Weighted clusters for the mixed-spin (1/2, 1) Heisenberg model on a modulated square lattice, J = (0.2, 1, 0.5)

Spins 1/2 (A, B and C sites) and 1 (D sites) sit on an infinite square lattice with a periodic pattern of couplings. Its 2D cell has eight sites (A1 to A4, B, C1, C2, D), and B(−1,0) is B shifted by (−1,0) cells. Each cell's 16 bonds form three symmetry classes:
class 1, J₁ = 0.2: A1–B, A2–B, A3–B, A4–B(−1,0) (making four-arm stars)
class 2, J₂ = 1: A1–C1, A1–C2(0,1), A2–C1, A2–C2, A3–C1(1,0), A3–C2, A4–C1, A4–C2(−1,1) (making a connected net)
class 3, J₃ = 0.5: A1–D, A2–D(0,−1), A3–D(1,−1), A4–D (making four-arm stars)
H = Σ J Sᵢ·Sⱼ counts each bond once, with ħ = 1. Bound the ground-state energy per site, e.

Bounds are rounded outwards (lower ones down, upper ones up). Unless stated otherwise, gaps and percentages come from the printed numbers.

Let c₁, c₂, c₃ be the means of ⟨S·S⟩ over each class. Then e = 0.1 c₁ + c₂ + 0.25 c₃. Adding angular momenta shows 2c₂ + c₃ ≥ −3/2 on a three-arm star (A1, C1, C2(0,1), D), 4c₂ ≥ −3/2 on a four-arm star (C1, A1, A2, A4, A3(−1,0)) and c₁ + 2c₂ + c₃ ≥ −7/4 on a four-arm star (A1, B, C1, C2(0,1), D). Multiplying by 0.15, 0.125 and 0.1 and summing gives e ≥ −0.5875.

Any state bounds e from above. These repeat a unit along the given cell vectors, perhaps with commuting or disjoint gates on top, so that interval arithmetic can evaluate them on the infinite lattice.
optimized unit | repeated by | e ≤
eight unentangled spins | (1,0) (0,1) | −0.4 + 10⁻⁶
eight spins with 16 commuting gates exp(−iθSᶻSᶻ), one a bond, in local axes | (1,0) (0,1) | −0.5073
one 14-site and two 1-site clusters | (1,1) (1,−1) | −0.4923
one 14-site and two 1-site clusters joined by three 4-site gates | (1,0) (0,2) | −0.5217

For Anderson's cluster bound, spread one cell's total couplings, 0.8 for c₁, 8 for c₂ and 2 for c₃, over the matching terms in a cluster, to make an operator W. Averaged over its symmetry copies, ⟨W⟩ = 8e in the ground state, so e ≥ λ/8 for its lowest eigenvalue λ. The weights can be tuned, and other terms added with weights that cancel over equivalent places, since neither changes that average. These are six of 48 clusters tried with tuned weights, each the best trade-off of bound and simplicity in its size range, except V, picked as a weaker contrast:
I, a class-2 bond with four of its six neighbours: A1, C1, A4, D, B, C2(0,1)
II, a class-2 bond with its six neighbours: A1, C1, A2, B, A4, D, A3(−1,0), C2(0,1)
III, a square with six of its eight neighbours: A1, C1, A4, D, A2, A3(−1,0), B, B(−1,0), C2(0,1), C2(−1,1)
IV, a square with six of its eight neighbours and one further site: A1, C1, A4, D, A2, A3(−1,0), D(0,−1), B, B(−1,0), C2(0,1), C2(−1,1)
V, D with its four neighbours and eight further sites: D, A1, A4, A2(0,1), A3(−1,1), C1, C1(0,1), C2(0,1), C2(−1,1), B, B(−1,0), B(0,1), B(−1,1)
VI, a square with its eight neighbours and two further sites: A1, C1, A4, D, A2, A3(−1,0), D(0,−1), A2(0,1), A3(−1,1), C1(0,1), B, B(−1,0), C2(0,1), C2(−1,1)

The table has certified lower bounds on e, with the number of free weights in brackets. The gap is from a row's best bound to the best trial state's energy, relative to that energy's magnitude, 0.5217.
cluster | sites | bonds by class | equal weights | tuned weights | added pair terms | added four-site terms | gap | seconds
I | 6 | 1+3+2 | −0.6324 | −0.5983 (3) | −0.5960 (5) | −0.5960 (12) | 14% | 0.2
II | 8 | 2+5+2 | −0.6092 | −0.5765 (6) | −0.5748 (13) | −0.5747 (56) | 10% | 1
III | 10 | 4+6+2 | −0.5887 | −0.5678 (3) | −0.5611 (7) | −0.5609 (37) | 7.5% | 0.8
IV | 11 | 4+6+4 | −0.5908 | −0.5606 (4) | −0.5498 (11) | −0.5494 (107) | 5.3% | 34
V | 13 | 4+8+4 | −0.5789 | none free | none free | none free | 11% | 0.4
VI | 14 | 4+10+6 | −0.5807 | −0.5555 (7) | −0.5448 (24) | not run | 4.4% | 16
On VI, tuned weights close 43% of the gap from −0.5807 and added pair terms 18%. The 11 sites of IV beat the 13 of V by 0.0295.

Number the sites of VI from 1 to 14. Each row's terms share its weight evenly.
for | terms | equal weight | mean in a ground state of that W | tuned weight
c₁ | 1–11, 3–12 | 0.4 | −0.228 | 0.7
c₁ | 5–11, 6–12 | 0.4 | −0.269 | 0.1
c₂ | 1–2, 2–3 | 1.6 | −0.293 | 3.7
c₂ | 1–13, 3–14 | 1.6 | −0.458 | 1.3
c₂ | 2–5, 2–6 | 1.6 | −0.384 | 2.5
c₂ | 8–10, 9–10 | 1.6 | −0.427 | 0.2
c₂ | 8–13, 9–14 | 1.6 | −0.405 | 0.3
c₃ | 1–4, 3–4 | 2/3 | −0.603 | 1.3
c₃ | 4–8, 4–9 | 2/3 | −0.584 | 0.4
c₃ | 5–7, 6–7 | 2/3 | −0.760 | 0.3
Equal weights let c₂ be −0.458 on 1–13 but −0.293 on the equivalent 1–2. Tuning gives these two terms the weights 0.65 and 1.9, and both means become −0.363 in a mixture of the tuned W's lowest states. For total Sᶻ = 0, 1, 2, 3, 4, W's lowest levels are −4.4451, −4.4451, −4.4451, −4.2079, −3.8644, and no other sector goes below the least of them. With these rounded weights, interval Cholesky factorization proves W ≥ −4.4452, so e ≥ −0.5557. The table's −0.5555 comes from a separate certificate, with the weights tuned to seven decimals.

That optimum still tells apart operators that the lattice makes equivalent. Added terms equalize the sets (a), (b) and (c) in turn, each the best of up to four tried, using six of the 17 further free weights.
set | added terms | mean just before its turn | weight
(a) | S·S on 2–4 | 0.424 | 0.31
(a) | S·S on 2–7 | 0.381 | −0.79
(a) | S·S on 4–10 | 0.432 | 0
(a) | S·S on 4–13, 4–14 | 0.474 | 0.48
(b) | S·S on 2–11, 2–12 | 0.195 | −0.47
(b) | S·S on 11–13, 12–14 | 0.232 | 0.47
(c) | S·S on 1–12, 3–11 | −0.191 | 0.18
(c) | S·S on 5–12, 6–11 | −0.268 | −0.18
(c) | S·S on 8–11, 9–12 | −0.202 | 0
The ten earlier weights are now 0.84, −0.04, 3.9, 1.67, 2.03, 0.19, 0.21, 1.66, 0.36, −0.02. With this rounding, W ≥ −4.3856, so e ≥ −0.5482, a gain of 0.0075. With unrounded weights, the three steps bring 66%, 23% and 12% of the gain (101% in all, owing to rounding). The table's −0.5448 comes from a separate certificate, with all 24 free weights tuned to seven decimals.

The best lower bound is the table's entry for VI with added pair terms, whose certificate isn't printed. So −0.5448 ≤ e ≤ −0.5217, which is 0.1217 to 0.1448 below the unentangled state's −0.4. Quantum Monte Carlo on 800 sites at temperature 1/20 gives an uncertified −0.5283 ± 0.0001, 71% of the way from the lower bound to the upper.
uncertified mean | optimum of cluster VI | best trial state | difference × coefficient in e
c₁ | −0.2442 | −0.2118 | 0.0032
c₂ | −0.3535 | −0.3379 | 0.0156
c₃ | −0.6671 | −0.6510 | 0.0040
The last column adds up to 0.0228, which differs from cluster VI's gap of 0.0231 owing to rounding.

Retuning cluster IV, without added terms, at other values of J₁ gives these bounds, beside its uncertified means:
J₁ | e ≥ | c₁ | c₂ | c₃
−0.4 | −0.5866 | 0.23 | −0.36 | −0.72
−0.2 | −0.5641 | 0.22 | −0.36 | −0.73
0 | −0.5424 | 0.003 | −0.36 | −0.73
0.4 | −0.5875 | −0.30 | −0.36 | −0.67
0.6 | −0.6203 | −0.35 | −0.36 | −0.64
1 | −0.6965 | −0.41 | −0.35 | −0.58
Used as a trial state at another J₁, the original ground state has energy e + (0.5 c₁)(J₁ − 0.2), which can't be below that row's bound. Since e ≤ −0.5217, J₁ = 1 gives c₁ ≥ (−0.6965 + 0.5217)/0.4 ≥ −0.437 and J₁ = 0 gives c₁ ≤ (−0.5424 + 0.5217)/(−0.1) ≤ 0.207.